Do 6dσ and 6gφ cross in CaH²⁰⁺?

An electron in ℝ³ has H = −½Δ − 20/r_A − 1/r_B in atomic units, with A and B fixed R apart. In ξ = (r_A+r_B)/R and η = (r_B−r_A)/R, the level 6dσ has axial angular momentum m = 0, 3 nodes in ξ and 2 nodes in η, and 6gφ has m = 3, one node in ξ and one node in η (the names are those of the united atom). Are their energies E(R) ever equal?

Bounds are rounded outwards (lower ones down, upper ones up). The column "apart by at least" and the percentage come from the printed bounds.

6dσ starts from charge 21's 6d as −49/8 − (7/9)R². 4sσ, 5pσ and 6dσ never cross, so at large R they end at −25/2 (n = 4 on A), −8 (n = 5 on A) and −50/9 (n = 6 on A), 6dσ with parabolic numbers n₁ = 3, n₂ = 2. There it is about −50/9 − 1/R + 9/(20R²).
6gφ starts from charge 21's 6g as −49/8 + 0.04125R². 5fφ and 6gφ never cross, so at large R they end at −8 (n = 5 on A) and −50/9 (n = 6 on A), 6gφ with parabolic numbers n₁ = 1, n₂ = 1. There it is about −50/9 − 1/R.
These series put 6dσ lower at small R and 6gφ lower at large R.

With E = −2p²/R², 2r_Ar_B(H−E) is the sum of X = −∂(ξ²−1)∂ + m²/(ξ²−1) + p²(ξ²−1) − 21Rξ on ξ > 1 and Y = −∂(1−η²)∂ + m²/(1−η²) + p²(1−η²) − 19Rη on |η| < 1. 6dσ pairs X's fourth eigenvalue α with Y's third β, and 6gφ the second with the second. As α + β grows with p and vanishes at the level, a level is above a trial energy exactly when its α + β > 0 there. On Laguerre and Legendre series, X and Y are diagonal plus a sum of squares. Dropping the squares beyond a cut gives exact floors under α and β, and zeroing the coefficients beyond it gives ceilings.
At R = 0.7 and p = 1.225, 6dσ has α ≤ −9.22 and β ≤ 9.20, so α + β ≤ −0.02; 6gφ has α ≥ −20.46 and β ≥ 20.59, so α + β ≥ 0.13. So 6dσ < −2(1.225/0.7)² < 6gφ.
At R = 1 and p = 1.74, 6dσ has α ≥ −9.914 and β ≥ 9.939, so α + β ≥ 0.025; 6gφ has α ≤ −21.11 and β ≤ 21.07, so α + β ≤ −0.04. So 6gφ < −2(1.74/1)² < 6dσ.
Hence they cross between 0.7 and 1. At 1, cuts at N Laguerre and L Legendre terms give:
N | L | 6gφ | 6dσ | apart by at least | time
5 | 4 | [−6.57, −6.03] | [−8.36, −5.01] | overlap | 9 ms
6 | 6 | [−6.07, −6.06] | [−6.32, −5.99] | overlap | 6 ms
6 | 8 | [−6.0637, −6.0636] | [−6.0533, −6.0495] | 0.0103 | 6 ms
6 | 10 | [−6.0637, −6.0636] | [−6.0500, −6.0498] | 0.0136 | 7 ms

Bisecting [0.7, 1], with cuts that enclose each level to 1/30 of their difference before rounding:
R | 6dσ | 6gφ | lower | N, L (each the larger of the two levels')
0.8 | [−6.102, −6.101] | [−6.088, −6.086] | 6dσ | 7, 9
0.9 | [−6.0741, −6.0740] | [−6.0757, −6.0756] | 6gφ | 6, 10
0.85 | [−6.0876, −6.0874] | [−6.0814, −6.0812] | 6dσ | 6, 9
0.88 | [−6.0794, −6.0793] | [−6.0780, −6.0779] | 6dσ | 6, 10
0.89 | [−6.07668, −6.07667] | [−6.07681, −6.07680] | 6gφ | 7, 10
0.885 | [−6.07800, −6.07799] | [−6.07738, −6.07736] | 6dσ | 6, 10
0.888 | [−6.07721, −6.07720] | [−6.07703, −6.07702] | 6dσ | 6, 10
A crossing lies in [0.888, 0.89], a range of 0.23%. The product RE falls as R grows, by the virial theorem, so the energy there is between 0.89×(−6.0767)/0.888 ≥ −6.091 and 0.888×(−6.0772)/0.89 ≤ −6.063, using long cuts for 6dσ's floor at 0.89 and its ceiling at 0.888.

There, uncertified, 6dσ has kinetic energy 5.84, ⟨ξ⟩ = 2.69 and ⟨η⟩ = 0.09 in its eigenfunctions of X and Y, and 6gφ has 5.98, 3.32 and 0.13, so the slopes differ by 0.14/0.888 ≈ 0.16.

Since RE falls, on a stretch [x, y] the difference 6dσ − 6gφ is at least (y × 6dσ's floor at y − x × 6gφ's ceiling at x)/y:
on [1.99, 2], (1.99×5.937 − 2×5.9)/2 ≥ 0.00731;
on [1.98, 1.99], (1.98×5.939 − 1.99×5.901)/1.99 ≥ 0.00815;
on [1.97, 1.98], (1.97×5.94 − 1.98×5.902)/1.98 ≥ 0.00800;
on [1.96, 1.97], (1.96×5.941 − 1.97×5.903)/1.97 ≥ 0.00784;
on [1.95, 1.96], (1.95×5.942 − 1.96×5.904)/1.96 ≥ 0.00768;
on [1.94, 1.95], (1.94×5.943 − 1.95×5.905)/1.95 ≥ 0.00752;
on [1.93, 1.94], (1.93×5.944 − 1.94×5.906)/1.94 ≥ 0.00736;
on [1, 1.0004], (1×6.063 − 1.0004×6.05)/1.0004 ≥ 0.0105.
With 161 more such stretches, not shown, that excludes a crossing from 1 to 2.